Quantum Max Cut on a polyhedron of 8 triangles and 4 quadrilaterals

On 10 qubits, hᵢⱼ = (1 − SWAPᵢⱼ)/2 projects on a singlet. Bound the top eigenvalue λ of Σ hᵢⱼ over the 20 edges 1–2, 1–4, 1–10, 2–3, 2–7, 2–9, 3–4, 3–6, 4–5, 4–6, 4–10, 5–6, 5–8, 5–10, 6–7, 6–8, 7–8, 8–9, 8–10, 9–10.

Bounds are rounded outwards (lower ones down, upper ones up). Percentages come from the printed bounds, and the share of λ that the matching achieves is rounded down.

Any state's score bounds λ from below. A maximum cut, {1,3,5,7,9} | {2,4,6,8,10}, misses 4–6, 4–10, 6–8, 8–10, and scores 16/2 as a product state. Singlets on the matching 1–10, 2–9, 3–6, 4–5, 7–8 leave 1/4 on the other edges, and score 5 + 15/4 = 8.75.

From above, a star of d edges has Σh ≤ (d+1)/2, so the positive parts of 2⟨h⟩ − 1 form a fractional matching. Its dual, yᵢ + yⱼ ≥ 1 with y = 1/2 on every vertex, gives λ ≤ (20 + 5)/2 = 12.5.

Squares of Hermitian operators are nonnegative, and expand by h² = h and {hᵢⱼ, hᵢₖ} = (hᵢⱼ + hᵢₖ − hⱼₖ)/2. Images are under the 8 symmetries generated by (3 9)(4 10)(6 8) and (1 3)(6 10)(7 9).
  (2 − (h₁,₂ + h₁,₄ + h₁,₁₀))² = 4 − 2(h₁,₂ + h₁,₄ + h₁,₁₀) − 0.5(h₂,₄ + h₂,₁₀ + h₄,₁₀), weight 37, 4 images
  (5 − 2(h₁,₂ + h₂,₃ + h₂,₇ + h₂,₉))² = 25 − 10(h₁,₂ + h₂,₃ + h₂,₇ + h₂,₉) − 2(h₁,₃ + h₁,₇ + h₁,₉ + h₃,₇ + h₃,₉ + h₇,₉), weight 18
  (7 − 3(h₄,₅ + h₅,₆ + h₅,₈ + h₅,₁₀))² = 49 − 19.5(h₄,₅ + h₅,₆ + h₅,₈ + h₅,₁₀) − 4.5(h₄,₆ + h₄,₈ + h₄,₁₀ + h₆,₈ + h₆,₁₀ + h₈,₁₀), weight 13
  (3 − 2(h₁,₄ + h₁,₁₀ + h₄,₁₀))² = 9 − 6(h₁,₄ + h₁,₁₀ + h₄,₁₀), weight 30, 4 images
The weighted sum is ≥ 0, with constant 4×37×4 + 18×25 + 13×49 + 4×30×9 = 2759. Dropping non-edges, each coefficient of −h should reach 254:
  1–2, 2–3, 2–7, 2–9: 37×2 + 18×10 = 254
  8 edges like 1–4: 37×2 + 30×6 = 254
  4–5, 5–6, 5–8, 5–10: 13×19.5 = 253.5, short by 0.5 each
  4–6, 4–10, 6–8, 8–10: 37×0.5 + 13×4.5 + 30×6 = 257
Since h ≤ 1, λ ≤ (2759 + 2)/254 < 10.8701.

Diagonalization certifies 10.33190 ≤ λ ≤ 10.33191. Measured from the lower end, the stars are 21% off and these squares 5.2%. At level k of a hierarchy, a semidefinite program finds the best sum of squares of degree-k polynomials in Paulis or swaps:
  Pauli level 1 (11 moments): λ ≤ 14.3751, 39% off
  swap level 1 (108 moments): λ ≤ 10.4838, 1.5% off
  Pauli level 2 (108 moments, 0.1 s): λ ≤ 10.3885, 0.55% off
  swap level 1 plus products of two edges (495 moments, 0.9 s): λ ≤ 10.33191, <0.001% off

Uncertified ⟨h⟩ at swap level 1 (in brackets, the top eigenstate), for one edge of each symmetry class: 0.60 (0.59) on 1–2, 0.65 (0.67) on 1–4, 0.58 (0.59) on 4–5, 0.13 (0.06) on 4–6. The relaxation puts 12.007 on the 36 pairs within {1…8,10}, where a total spin ≥ 1/2 allows (9 − 1)(9 + 3)/8 = 12. That constraint with its symmetry images gives 10.4820, closing 1% of the gap.

Total spin 5 scores 0. For each lower total spin S, the top eigenvalue, and its bound from swap level 1 with ⟨hS²⟩ = S(S+1)⟨h⟩ imposed:
  S = 4, irrep [9,1], dimension 10 − 1 = 9: 3.5; bound 3.567
  S = 3, irrep [8,2], dimension 45 − 10 = 35: 6.418; bound 6.549
  S = 2, irrep [7,3], dimension 120 − 45 = 75: 8.603; bound 8.732
  S = 1, irrep [6,4], dimension 210 − 120 = 90: 9.802; bound 10.025
  S = 0, irrep [5,5], dimension 252 − 210 = 42: 10.332; bound 10.461
Only S = 0 has a bound reaching λ.

By the printed squares alone, the matching achieves 8.75/10.8701 ≥ 80.4% of λ.